Weighted clusters for the SU(5) Heisenberg model on the J₁–J₂ square lattice, J = (1, 0.2)

SU(5) spins, each with five colours, sit on the infinite J₁–J₂ square lattice. Its 2D cell has one site (A), and A(1,0) is A shifted by (1,0) cells. Each cell's four bonds form two symmetry classes:
class 1, J₁ = 1: A–A(1,0), A–A(0,1) (first neighbours, making a connected net)
class 2, J₂ = 0.2: A–A(1,1), A–A(1,−1) (second neighbours, making separate nets)
H = Σ J Pᵢⱼ counts each bond once. Pᵢⱼ swaps two sites' colours. Bound the ground-state energy per site, e.

Bounds are rounded outwards (lower ones down, upper ones up), and a tiny safety margin can shift even round values. Gaps and percentages come from the printed numbers.

Let p₁, p₂ be the means of ⟨P⟩ over each class. Then e = 2p₁ + 0.4 p₂. The contents of Young diagrams with at most five rows show p₁ ≥ −1 on a bond and 4p₁ + 4p₂ ≥ −4 on an eight-arm star. Multiplying by 1.6 and 0.1 and summing gives e ≥ −2.0000.

Any state bounds e from above. These repeat a unit along the given cell vectors, perhaps with commuting or disjoint gates on top, so that interval arithmetic can evaluate them on the infinite lattice.
optimized unit | repeated by | e ≤
four unentangled spins | (2,0) (0,2) | 10⁻⁶
three 6-site clusters | (3,3) (3,−3) | −0.8931
three 6-site clusters joined by nine 2-site gates | (4,2) (3,−3) | −0.9166

For Anderson's cluster bound, spread one cell's total couplings, 2 for p₁ and 0.4 for p₂, over the matching terms in a cluster, to make an operator W. Averaged over its symmetry copies, ⟨W⟩ = e in the ground state, so e ≥ λ for its lowest eigenvalue λ. The weights can be tuned, and other terms added with weights that cancel over equivalent places, since neither changes that average. These are four of 28 clusters tried with tuned weights, each the best trade-off of bound and simplicity in its size range, except III, picked as a weaker contrast:
I, a triangle: A, A(1,0), A(0,−1)
II, A with six of its eight neighbours: A, A(−1,0), A(1,0), A(0,1), A(0,−1), A(−1,1), A(−1,−1)
III, a tetrahedron with three of its twelve neighbours: A, A(1,0), A(0,−1), A(1,−1), A(−1,−2), A(−1,−1), A(0,−2)
IV, A with its eight neighbours: A, A(1,0), A(−1,0), A(0,1), A(0,−1), A(1,1), A(1,−1), A(−1,1), A(−1,−1)

The table has certified lower bounds on e, with the number of free weights in brackets. The gap is from a row's best bound to the best trial state's energy, relative to 1.3966, that state's depth below the infinite-temperature energy 0.48.
cluster | sites | bonds by class | equal weights | tuned weights | added pair terms | added three-site terms | gap | seconds
I | 3 | 2+1 | −2.4001 | none free | none free | not run | 106% | <0.1
II | 7 | 8+6 | −1.7538 | −1.6795 (6) | −1.6670 (9) | −1.6507 (23) | 53% | 0.8
III | 7 | 8+6 | −1.9120 | −1.7187 (3) | none free | −1.7187 (7) | 57% | 0.6
IV | 9 | 12+8 | −1.6969 | −1.4910 (2) | −1.4852 (3) | not run | 41% | 1
On IV, tuned weights close 26% of the gap from −1.6969 and added pair terms 0.74%.

Number the sites of IV from 1 to 9. Each row's terms share its weight evenly.
for | terms | equal weight | mean in a ground state of that W | tuned weight
p₁ | 1–2, 1–3, 1–4, 1–5 | 2/3 | −0.562 | 1.41
p₁ | 2–6, 2–7, 3–8, 3–9, 4–6, 4–8, 5–7, 5–9 | 4/3 | −0.857 | 0.59
p₂ | 1–6, 1–7, 1–8, 1–9 | 0.2 | −0.427 | 0.54
p₂ | 2–4, 2–5, 3–4, 3–5 | 0.2 | −0.470 | −0.14
Equal weights let p₁ be −0.857 on 2–6 but −0.562 on the equivalent 1–2. Tuning gives these two terms the weights 0.074 and 0.35, and both means become −0.690 in a mixture of the tuned W's lowest states. For the Young diagrams [3,2,2,1,1], [2,2,2,2,1], [3,3,1,1,1], [4,2,1,1,1], [5,1,1,1,1], W's lowest levels are −1.4909, −1.4906, −1.4546, −1.4261, −1.3005, and no other sector goes below the least of them. With these rounded weights, interval Cholesky factorization proves W ≥ −1.4910, so e ≥ −1.4910.

That optimum still tells apart operators that the lattice makes equivalent. Added terms equalize the set below.
added terms | mean beforehand | weight
P on 2–3, 4–5 | −0.163 | −0.056
P on 6–7, 6–8, 7–9, 8–9 | 0.009 | 0.056
The four earlier weights are now 1.626, 0.374, 0.57, −0.17. With this rounding, W ≥ −1.4853, so e ≥ −1.4853, a gain of 0.0057. The table's −1.4852 comes from a separate certificate, with the weights tuned to seven decimals.

The best lower bound is the table's entry for IV with added pair terms, whose certificate isn't printed. So −1.4852 ≤ e ≤ −0.9166, which is 0.9166 to 1.4852 below the unentangled state's 0.
uncertified mean | optimum of cluster IV | best trial state | difference × coefficient in e
p₁ | −0.6876 | −0.4399 | 0.4954
p₂ | −0.2748 | −0.0920 | 0.0731
The last column adds up to 0.5685, which differs from cluster IV's gap of 0.5686 owing to rounding.

Retuning cluster II, without added terms, at other values of J₂ gives these bounds, beside its uncertified means:
J₂ | e ≥ | p₁ | p₂
−0.4 | −1.4030 | −0.52 | 0.46
−0.2 | −1.3855 | −0.74 | −0.24
0 | −1.5190 | −0.76 | −0.38
0.4 | −1.8673 | −0.73 | −0.50
0.6 | −2.0868 | −0.68 | −0.60
1 | −2.5818 | −0.66 | −0.63
Used as a trial state at another J₂, the original ground state has energy e + (2p₂)(J₂ − 0.2), which can't be below that row's bound. Since e ≤ −0.9166, J₂ = −0.4 gives p₂ ≤ (−1.4030 + 0.9166)/(−1.2) ≤ 0.406.